Sturmian bounds for LiHeH₄⁸⁺ as a piece of the square lattice

Nuclei 1–6, of charges 1, 1, 3, 2, 1, 1, are fixed in the xy plane at (0,0), (1,0), (1,1), (2,1), (3,1) and (4,1), in units of 0.5. An electron in ℝ³, at distances r₁, …, r₆ from them, has H = −½Δ − 1/r₁ − 1/r₂ − 3/r₃ − 2/r₄ − 1/r₅ − 1/r₆ in atomic units. We enclose its ground energy E.

Bounds are rounded outwards (lower ones down, upper ones up), and the ratios Mv/v up for E's lower bound and down for its upper one. Gaps and percentages of −E come from the printed bounds.

The point group is Cs, and no two sites are equivalent. The table gives the distances Rᵢⱼ, the potential of the other charges Zⱼ, and ⟨H⟩ (rounded up) in each nucleus's own 1s orbital. Distances, overlaps and matrices are shown rounded, but used unrounded.
site | to 1 | to 2 | to 3 | to 4 | to 5 | to 6 | Σ Zⱼ/Rᵢⱼ | 1s energy
1 | 0 | 0.5 | 0.707 | 1.12 | 1.58 | 2.06 | 9.15 | −6.28
2 | 0.5 | 0 | 0.5 | 0.707 | 1.12 | 1.58 | 12.4 | −6.99
3 | 0.707 | 0.5 | 0 | 0.5 | 1 | 1.5 | 9.08 | −12.7
4 | 1.12 | 0.707 | 0.5 | 0 | 0.5 | 1 | 11.3 | −10.8
5 | 1.58 | 1.12 | 1 | 0.5 | 0 | 0.5 | 10.5 | −6.63
6 | 2.06 | 1.58 | 1.5 | 1 | 0.5 | 0 | 7.12 | −5.63
Site 3 gives E ≤ −12.7, and merging all 9 units of charge gives E ≥ −40.5.

In the inner product of −½Δ + k²/2, k/rᵢ = Σₙ Pᵢₙ/n, where Pᵢₙ projects on the n² Sturmians of shell n about site i (hydrogen orbitals, all with exponent k). So H ≥ −k²/2 exactly when K = Σ ZᵢPᵢₙ/n is at most k (Birman–Schwinger). Past shell N, replacing 1/n by 1/(N+1) raises K and gives a lower bound on E, while replacing it by 0 gives an upper bound. As Σₙ Pᵢₙ = 1, either leaves a finite matrix.

For N = 1, K ≤ 4.5 + ½Σ ZᵢPᵢ₁, and that sum's nonzero eigenvalues are those of Mᵢⱼ = S(Rᵢⱼ)Zⱼ, with the overlap S(R) = (1+kR)e^(−kR). For a positive v, the top one lies between the least and greatest (Mv)ᵢ/vᵢ (Collatz–Wielandt). At k = 6.2, S(0.5) = 0.185, S(0.707) = 0.067, S(1) = 0.015, S(1.12) = 0.0077, S(1.5) = 0.00094, S(1.58) = 0.00060 and the rest are under 0.0005. Here are M and a v:
M | 1 | 2 | 3 | 4 | 5 | 6 | v | Mv/v
1 | 1 | 0.185 | 0.201 | 0.015 | 0.001 | <0.001 | 1 | 1.604
2 | 0.185 | 1 | 0.554 | 0.134 | 0.008 | 0.001 | 1 | 2.436
3 | 0.067 | 0.185 | 3 | 0.369 | 0.015 | 0.001 | 2 | 3.319
4 | 0.008 | 0.067 | 0.554 | 2 | 0.185 | 0.015 | 1 | 3.383
5 | 0.001 | 0.008 | 0.044 | 0.369 | 1 | 0.185 | 1 | 1.651
6 | <0.001 | 0.001 | 0.003 | 0.029 | 0.185 | 1 | 1 | 1.221
So K ≤ 4.5 + 3.383/2 ≤ 6.2, and E ≥ −19.22.
For the upper bound, K ≥ Σ ZᵢPᵢ₁. At k = 3.9, S(0.5) = 0.420, S(0.707) = 0.238, S(1) = 0.099, S(1.12) = 0.068, S(1.5) = 0.020, S(1.58) = 0.015 and S(2.06) = 0.0029. Here are M and a v:
M | 1 | 2 | 3 | 4 | 5 | 6 | v | Mv/v
1 | 1 | 0.420 | 0.715 | 0.137 | 0.015 | 0.003 | 1 | 5.125
2 | 0.420 | 1 | 1.259 | 0.477 | 0.068 | 0.015 | 2 | 4.477
3 | 0.238 | 0.420 | 3 | 0.839 | 0.099 | 0.020 | 4 | 3.923
4 | 0.068 | 0.238 | 1.259 | 2 | 0.420 | 0.099 | 3 | 4.000
5 | 0.015 | 0.068 | 0.298 | 0.839 | 1 | 0.420 | 1 | 4.860
6 | 0.003 | 0.015 | 0.059 | 0.198 | 0.420 | 1 | 0 | –
So K reaches 3.923 ≥ 3.9, and E ≤ −7.605.

More shells, with k tuned, give these bounds in interval arithmetic. Only functions invariant under Cs are needed, as the ground state is positive.
N | functions | tail 9/(N+1) | lower | upper | gap/(−E) | time
1 | 6 | 9/2 | −18.8 | −7.9 | 80% | 80 ms
2 | 24 | 3 | −15.1 | −10.9 | 31% | 50 ms
3 | 60 | 9/4 | −14.2 | −12.3 | 14% | 50 ms
4 | 120 | 9/5 | −13.89 | −13.04 | 6.2% | 90 ms
6 | 336 | 9/7 | −13.74 | −13.50 | 1.8% | 0.2 s
8 | 720 | 1 | −13.696 | −13.602 | 0.69% | 0.9 s
11 | 1716 | 3/4 | −13.678 | −13.640 | 0.28% | 6.1 s
From N = 6 to 11 the gap falls like N^−3.0. The upper bound passes site 3's −12.7 by N = 4. An uncertified Ritz calculation in 312 Gaussians gives −13.664.

A cut only misprices the weight beyond it. Here, uncertified, are the N = 11 trial state's weights ⟨Pᵢₙ⟩ in percent, the Gaussians' ⟨1/rᵢ⟩ = −∂E/∂Zᵢ, and the same derivative of the N = 2 lower bound.
site | n=1 | 2 | 3 | 4 | 5 | 6 | 7 | n>7 | ⟨1/rᵢ⟩ | at N=2
1 | 3.9 | 20.6 | 37.2 | 22.9 | 7.2 | 3.1 | 1.5 | 3.6 | 1.30 | 1.66
2 | 19.5 | 44.7 | 26.3 | 4.4 | 2.0 | 0.9 | 0.5 | 1.7 | 1.96 | 2.17
3 | 70.3 | 24.3 | 3.9 | 0.8 | 0.3 | 0.1 | 0.1 | 0.2 | 3.16 | 3.98
4 | 39.1 | 38.5 | 16.2 | 2.6 | 1.3 | 0.7 | 0.3 | 1.3 | 2.42 | 2.60
5 | 3.9 | 17.6 | 32.9 | 24.9 | 9.3 | 4.1 | 2.1 | 5.2 | 1.24 | 1.60
6 | 0.2 | 1.8 | 9.2 | 22.5 | 27.1 | 16.2 | 7.6 | 15.4 | 0.761 | 1.47
So ⟨−½Δ⟩ ≈ −13.66 + 1.30 + 1.96 + 3×3.16 + 2×2.42 + 1.24 + 0.761 ≈ 5.9. Cutting only some sites from 8 shells to 2 drops the lower bound from −13.70 to −14.23 for {6} (3.9% of −E), −13.94 for {5} (1.8%), −13.89 for {1} (1.4%), −13.79 for {4} (0.66%), −13.76 for {2} (0.44%) and −13.73 for {3} (0.22%).

Changing the charge of {1}, at N = 8:
charge | E
0.25 | [−12.746, −12.661]
0.5 | [−13.057, −12.969]
0.75 | [−13.374, −13.283]
1 | [−13.696, −13.602]
1.25 | [−14.025, −13.928]
1.5 | [−14.361, −14.261]
E is concave in it, with slope −⟨1/r₁⟩. So the chords from 1 to 0.25 and 1.5 prove 1.1 ≤ ⟨1/r₁⟩ ≤ 1.52.